Density-matrix bounds for NSiO as N–Si–O bends, (9e, 7o)

The model geometry is linear, with these bond lengths in Å: Si–N 1.65; Si–O 1.52. From there the angle N–Si–O is set to θ = 105°, 120°, 135°, 150°, 165° and 180°. At each point H is the Coulomb Hamiltonian of 9 electrons in the 7 natural orbitals of a ²A″ CASSCF/def2-SVP solution, with 10 inner orbitals (9 a′, 1 a″) kept full. This finite model is defined by its integrals in double precision, and its lower bounds say nothing about the continuum.

Orbitals at 165° (Cs labels; main atomic weights):
1 (a′): mainly s; N 2s 81%, Si 3p 11%
2 (a′): σ(Si–N); N 2p 64%, Si 3s 18%
3 (a′): mixed; O 2p 78%, Si 3p 11%
4 (a″): π(Si–O); O 2p 78%, Si 3p 20%
5 (a″): mixed π; N 2p 86%, Si 3p 9%
6 (a′): σ*(Si–O); Si 3p 28%, Si 3s 24%, O 2p 18%, non-valence 16%
7 (a″): π*(Si–N, Si–O); Si 3p 55%, O 2p 16%, non-valence 21%

E(θ) is H's lowest doublet eigenvalue, in millihartree (mEh) from −417.907 hartree. The correlation energy will mean its depth below Φ, the high-spin determinant of these orbitals with most weight in that state. How do the lower bounds hold up along this path, and what do they prove about its shape?

Energy bounds are rounded outwards (lower ones down, upper ones up). The gaps and percentages that follow come from the printed numbers.

⟨H⟩ is linear in the one- and two-electron density matrices (the moments), so its minimum under conditions that every state obeys is a lower bound, here certified in interval arithmetic. The minimizing moments are called the optimum. With annihilators a, occupations n = a†a and their total N, ⟨B†B⟩ ≥ 0 for any linear combination B of monomials aa (D), a†a† (Q) or a†a (G). For aaa (T1) or a†aa (T2), the three-electron terms cancel in ⟨B†B + BB†⟩ ≥ 0. With S_z = S = 1/2, the sum rules are ⟨X(N↑ − 5)⟩ = ⟨X(N↓ − 4)⟩ = ⟨XS₊⟩ = 0 for X = 1 or a†a.

Full CI gives the trial state Ψ (²A″), which is numerically exact, so the gaps below are the lower bounds' own slack.
θ | natural occupations | weight of Φ | correlation energy | E ≤
105° | 2.00 1.96 1.88 1.47 1.02 0.56 0.11 | 0.59 | 151 | −37.295
120° | 2.00 1.97 1.90 1.67 1.01 0.36 0.09 | 0.74 | 128 | −56.610
135° | 2.00 1.97 1.92 1.78 1.01 0.25 0.08 | 0.82 | 110 | −67.534
150° | 2.00 1.99 1.95 1.95 1.00 0.06 0.05 | 0.94 | 79.3 | −67.134
165° | 2.00 2.00 1.96 1.95 1.00 0.05 0.04 | 0.95 | 73.7 | −73.650
180° | 2.00 2.00 1.96 1.96 1.00 0.04 0.04 | 0.96 | 70.2 | −74.344
At 105°, Φ is a poor reference. It may lie well above the Hartree–Fock determinant, which would make the relative gaps there look smaller.

Lower bounds, with each gap as a share of the correlation energy:
θ | DQ | DQG | DQG+T1 | DQG+T1+T2
105° | −507 (311%) | −47.30 (6.6%) | −42.51 (3.5%) | −38.133 (0.55%)
120° | −531 (371%) | −67.02 (8.1%) | −62.41 (4.5%) | −57.458 (0.66%)
135° | −530 (420%) | −78.02 (9.5%) | −73.37 (5.3%) | −68.221 (0.62%)
150° | −392 (410%) | −75.64 (11%) | −71.74 (5.8%) | −67.806 (0.85%)
165° | −340 (361%) | −79.30 (7.7%) | −76.76 (4.2%) | −74.167 (0.70%)
180° | −304 (327%) | −78.81 (6.4%) | −76.84 (3.6%) | −74.757 (0.59%)
mean seconds | 0.3 | 0.5 | 1 | 7.0

Next is the DQG optimum, uncertified. An eigenvalue is the least value of a condition's mean square over B with coefficients of norm 1 (– if above −10⁻⁵).
θ | DQG gap | largest difference from Ψ's occupations | T1 eigenvalue | T2 eigenvalue | gap closed by T1
105° | 10.005 | 0.025 | −0.027 | −0.043 | 48%
120° | 10.41 | 0.019 | −0.025 | −0.035 | 44%
135° | 10.486 | 0.025 | −0.023 | −0.031 | 44%
150° | 8.506 | 0.020 | −0.0077 | −0.013 | 46%
165° | 5.65 | 0.011 | −0.0046 | −0.0078 | 45%
180° | 4.466 | 0.0076 | −0.0036 | −0.0058 | 44%

At 105°, Ψ has the leading weights |2222100⟩ 0.595, |2220120⟩ 0.168, |2221110⟩ 0.139 (digits are occupations of that point's natural orbitals, in order). The DQG optimum violates T1, for example on orbitals 3 [π(Si–O)], 5 [π on N] and 7 [π*(Si–N, Si–O)]. For B = a₇↓a₅↓a₃↓ (braces are anticommutators), {B†, B} = n₃↓n₅↓n₇↓ + (1−n₃↓)(1−n₅↓)(1−n₇↓) = 1 − n₃↓ − n₅↓ − n₇↓ + n₃↓n₅↓ + n₃↓n₇↓ + n₅↓n₇↓ has the mean 0.002 in Ψ, but −0.010 in that optimum. Alone, this inequality, the better of two tried, gives E ≥ −47.09, closing 2.1% of the gap.

At 135°, where the DQG gap is largest in mEh, Ψ has the leading weights |2222100⟩ 0.817, |2220120⟩ 0.084, |2221110⟩ 0.032. The DQG optimum violates T1, for example on orbitals 3 [π(Si–O)], 5 [π on N] and 7 [π*(Si–N, Si–O)]. For B = a₇↓a₅↓a₃↓, {B†, B} = n₃↓n₅↓n₇↓ + (1−n₃↓)(1−n₅↓)(1−n₇↓) = 1 − n₃↓ − n₅↓ − n₇↓ + n₃↓n₅↓ + n₃↓n₇↓ + n₅↓n₇↓ has the mean 0.001 in Ψ, but −0.008 in that optimum. Alone, this inequality gives E ≥ −77.88, closing 1.3% of the gap.

That optimum also violates T2, for example on orbitals 2 [mixed], 4 [in-plane π(Si–N)] and 6 [in-plane π*(Si–N)]. Take B₁ = a†₆↑a₄↓a₂↓ and B₂ = a†₄↑a₆↓a₂↓.
rounded mean of | Ψ | DQG
{B₁†, B₁} = n₂↓n₄↓(1−n₆↑) + (1−n₂↓)(1−n₄↓)n₆↑ = n₆↑ + n₂↓n₄↓ − n₂↓n₆↑ − n₄↓n₆↑ | 0.845 | 0.839
{B₂†, B₂} = n₂↓(1−n₄↑)n₆↓ + (1−n₂↓)n₄↑(1−n₆↓) | 0.091 | 0.080
{B₁†, B₂} = −[n₂↓ + (1−n₂↓)]a†₄↑a†₄↓a₆↓a₆↑ = −a†₄↑a†₄↓a₆↓a₆↑ | 0.272 | 0.271
In the last column the cross term's size exceeds the Cauchy–Schwarz limit √(0.839×0.080) = 0.259. For B = B₁ − 3B₂, ⟨B†B + BB†⟩ = 0.839 + 9×0.080 − 6×0.271 = −0.067, against 0.032 in Ψ. Alone, this 2×2 block gives E ≥ −77.95, closing 0.7% of the gap.

At 165°, Ψ has the leading weights |2222100⟩ 0.952, |2211111⟩ 0.017, |2202120⟩ 0.012. The DQG optimum violates T1, for example on orbitals 3 [mixed], 4 [π(Si–O)], 6 [σ*(Si–O)] and 7 [π*(Si–N, Si–O)]. Take B₁ = a₆↓a₄↓a₄↑ and B₂ = a₇↑a₄↓a₃↓.
rounded mean of | Ψ | DQG
{B₁†, B₁} = n₄↑n₄↓n₆↓ + (1−n₄↑)(1−n₄↓)(1−n₆↓) = 1 − n₄↑ − n₄↓ − n₆↓ + n₄↑n₄↓ + n₄↑n₆↓ + n₄↓n₆↓ | 0.0252 | 0.0277
{B₂†, B₂} = n₃↓n₄↓n₇↑ + (1−n₃↓)(1−n₄↓)(1−n₇↑) | 0.0071 | 0.0031
{B₁†, B₂} = [n₄↓ + (1−n₄↓)]a†₄↑a†₆↓a₇↑a₃↓ = a†₄↑a†₆↓a₇↑a₃↓ | −0.0116 | −0.0126
In the last column the cross term's size exceeds the Cauchy–Schwarz limit √(0.0277×0.0031) = 0.0093. For B = B₁ + 2B₂, ⟨B†B + BB†⟩ = 0.0277 + 4×0.0031 − 4×0.0126 = −0.0103, against 0.0072 in Ψ. Alone, this 2×2 block gives E ≥ −79.25, closing 0.9% of the gap.

That optimum also violates T2, for example on orbitals 2 [σ(Si–N)], 3 [mixed] and 5 [mixed π]. Take B₁ = a†₂↑a₅↓a₃↓ and B₂ = a†₃↑a₅↓a₂↓.
rounded mean of | Ψ | DQG
{B₁†, B₁} = (1−n₂↑)n₃↓n₅↓ + n₂↑(1−n₃↓)(1−n₅↓) = n₂↑ − n₂↑n₃↓ − n₂↑n₅↓ + n₃↓n₅↓ | 0.0213 | 0.0227
{B₂†, B₂} = n₂↓(1−n₃↑)n₅↓ + (1−n₂↓)n₃↑(1−n₅↓) | 0.0024 | −0.0002
{B₁†, B₂} = −[n₅↓ + (1−n₅↓)]a†₃↑a†₃↓a₂↓a₂↑ = −a†₃↑a†₃↓a₂↓a₂↑ | −0.0030 | −0.0062
The last column's −0.0002 for B₂ is already impossible, and the cross term makes it worse. For B = B₁ + 3B₂, ⟨B†B + BB†⟩ = 0.0227 − 9×0.0002 − 6×0.0062 = −0.0163, against 0.0249 in Ψ. Alone, this 2×2 block gives E ≥ −79.26, closing 0.7% of the gap.

One point's lower bound and another's upper bound enclose E(105°) − E(180°), which the trial energies put at 37.049.
conditions | at least | at most | width over that
DQG | −47.30 − (−74.344) = 27.044 | −37.295 − (−78.81) = 41.515 | 39%
DQG+T1 | −42.51 − (−74.344) = 31.834 | −37.295 − (−76.84) = 39.545 | 21%
DQG+T1+T2 | −38.133 − (−74.344) = 36.211 | −37.295 − (−74.757) = 37.462 | 3.4%
DQG+T1+T2 proves that 180° is the lowest of these points in this orbital space, whereas DQG+T1 cannot rule out 165°.